Anisotropic chiral two-photon Rabi model with a Kerr term: bounds on ⟨a†a⟩

A doublet (σz = ±1, σ₊ = σ₋† = |↑⟩⟨↓|) couples to untruncated oscillators a and b. In units of a's quantum,
H = a†a + b†b + 0.1σz + 0.02a†²a² + 0.3(a²σ₊ + a†²σ₋) + 0.2(b†²σ₊ + b²σ₋).
Enclose ⟨a†a⟩ in the lowest of the states that H connects to |0,0,↑⟩ (no quanta in a, none in b).

Bounds are rounded outwards (lower ones down, upper ones up), and pivots are rounded down. Widths come from the printed numbers.

b²σ₋ annihilates |0,0,↑⟩, and a†²σ₋ and b†²σ₊ alternately generate |0,0,↑⟩, |2,0,↓⟩, |2,2,↑⟩, |4,2,↓⟩, |4,4,↑⟩, …. In this chain d(n) = ⟨n|H|n⟩ and β(n) = ⟨n−1|H|n⟩², counting sites from 0.
|2j,2j,↑⟩: d(2j) = 2j + 2j + 0.1 + 0.02(2j)(2j−1) = 0.08j² + 3.96j + 0.1, β(2j) = 0.04(2j)(2j−1).
|2j+2,2j,↓⟩: d(2j+1) = (2j+2) + 2j − 0.1 + 0.02(2j+2)(2j+1) = 0.08j² + 4.12j + 1.94, β(2j+1) = 0.09(2j+2)(2j+1).
Thus d = 0.1, 1.94, 4.14, 6.14, 8.34, 10.5, 12.7, 15.02, … and β = 0, 0.18, 0.08, 1.08, 0.48, 2.7, 1.2, 5.04, ….

The lowest state is a trial state for H + εa†a, whose lowest level therefore obeys E(ε) ≤ E(0) + ε⟨a†a⟩. So E(0) is needed from above, and E(±ε) from below. The state ψ = (50, −11, 1) has Σψ² = 2622 and Σdψ² = 250 + 234.74 + 4.14 = 488.88, and the links subtract 2(550√0.18 + 11√0.08) ≥ 472.91, so ⟨H⟩ ≤ (488.88 − 472.91)/2622 ≤ 0.0061. Its own value of a†a, (242 + 2)/2622 ≈ 0.0931, is no bound.

For ε = 0.05, d(2j) = 0.08j² + 4.06j + 0.1 and d(2j+1) = 0.08j² + 4.22j + 2.04. For any weight q > 0, a link can lower the energy by at most qψ(n)² + (β/q)ψ(n−1)², by a completed square. So H ≥ diag R, with R(n) = d(n) − q(n) − β(n+1)/q(n+1) and q(0) = 0. The weights q(2j) = 1.25(2j) and q(2j+1) = 1.25(2j+2) give
R(2j) = 0.08j² + 4.06j + 0.1 − 1.25(2j) − 0.072(2j+1) = 0.08j² + 1.416j + 0.028,
R(2j+1) = 0.08j² + 4.22j + 2.04 − 1.25(2j+2) − 0.032(2j+1) = 0.08j² + 1.656j − 0.492.
Beyond site 3, R(n) ≥ R(5) = 3.14 ≥ x = 0.0103, so there the pivots of H − x, eliminated inwards by p(n) = d(n) − x − β(n+1)/p(n+1), are at least q(n). From q(4) = 5, rounding down:
p(3): 6.3297 − 0.48/5 → 6.2337
p(2): 4.2297 − 1.08/6.2337 → 4.0564
p(1): 2.0297 − 0.08/4.0564 → 2.0099
p(0): 0.0897 − 0.18/2.0099 → 0.0001
All are positive, so E(0.05) ≥ 0.0103.

For ε = −0.05, d(2j) = 0.08j² + 3.86j + 0.1 and d(2j+1) = 0.08j² + 4.02j + 1.84. The same q gives R(2j) = 0.08j² + 1.216j + 0.028 and R(2j+1) = 0.08j² + 1.456j − 0.692. Beyond site 3, R(n) ≥ R(5) = 2.54 ≥ x = 0.0009, and from q(4) = 5:
p(3): 5.9391 − 0.48/5 → 5.8431
p(2): 4.0391 − 1.08/5.8431 → 3.8542
p(1): 1.8391 − 0.08/3.8542 → 1.8183
p(0): 0.0991 − 0.18/1.8183 → 0.0001
So E(−0.05) ≥ 0.0009.

Hence ⟨a†a⟩ ≥ (0.0103 − 0.0061)/0.05 = 0.084 and ⟨a†a⟩ ≤ (0.0061 − 0.0009)/0.05 = 0.104. With more digits in the energies, and ⟨a†a⟩ ≈ 0.0942 as the scale:
last site kept | ε | lower | upper | width/⟨a†a⟩
1 | ±0.1 | 0.071 | 0.120 | 0.52
1 | ±0.01 | −0.06 | 0.25 | 3.3
1 | ±0.001 | −1.40 | 1.59 | 32
3 | ±0.1 | 0.085 | 0.105 | 0.21
3 | ±0.01 | 0.0932 | 0.0952 | 0.021
3 | ±0.001 | 0.0934 | 0.0950 | 0.017
5 | ±0.1 | 0.085 | 0.105 | 0.21
5 | ±0.01 | 0.0932 | 0.0951 | 0.020
5 | ±0.001 | 0.09407 | 0.09426 | 0.0020

The curvature −E″(0) ≈ 0.18 adds about 0.18|ε| to the width at small ε, while errors in the energies are divided by |ε|. From the row with last site 5 and ε = ±0.001, 0.09407 ≤ ⟨a†a⟩ ≤ 0.09426.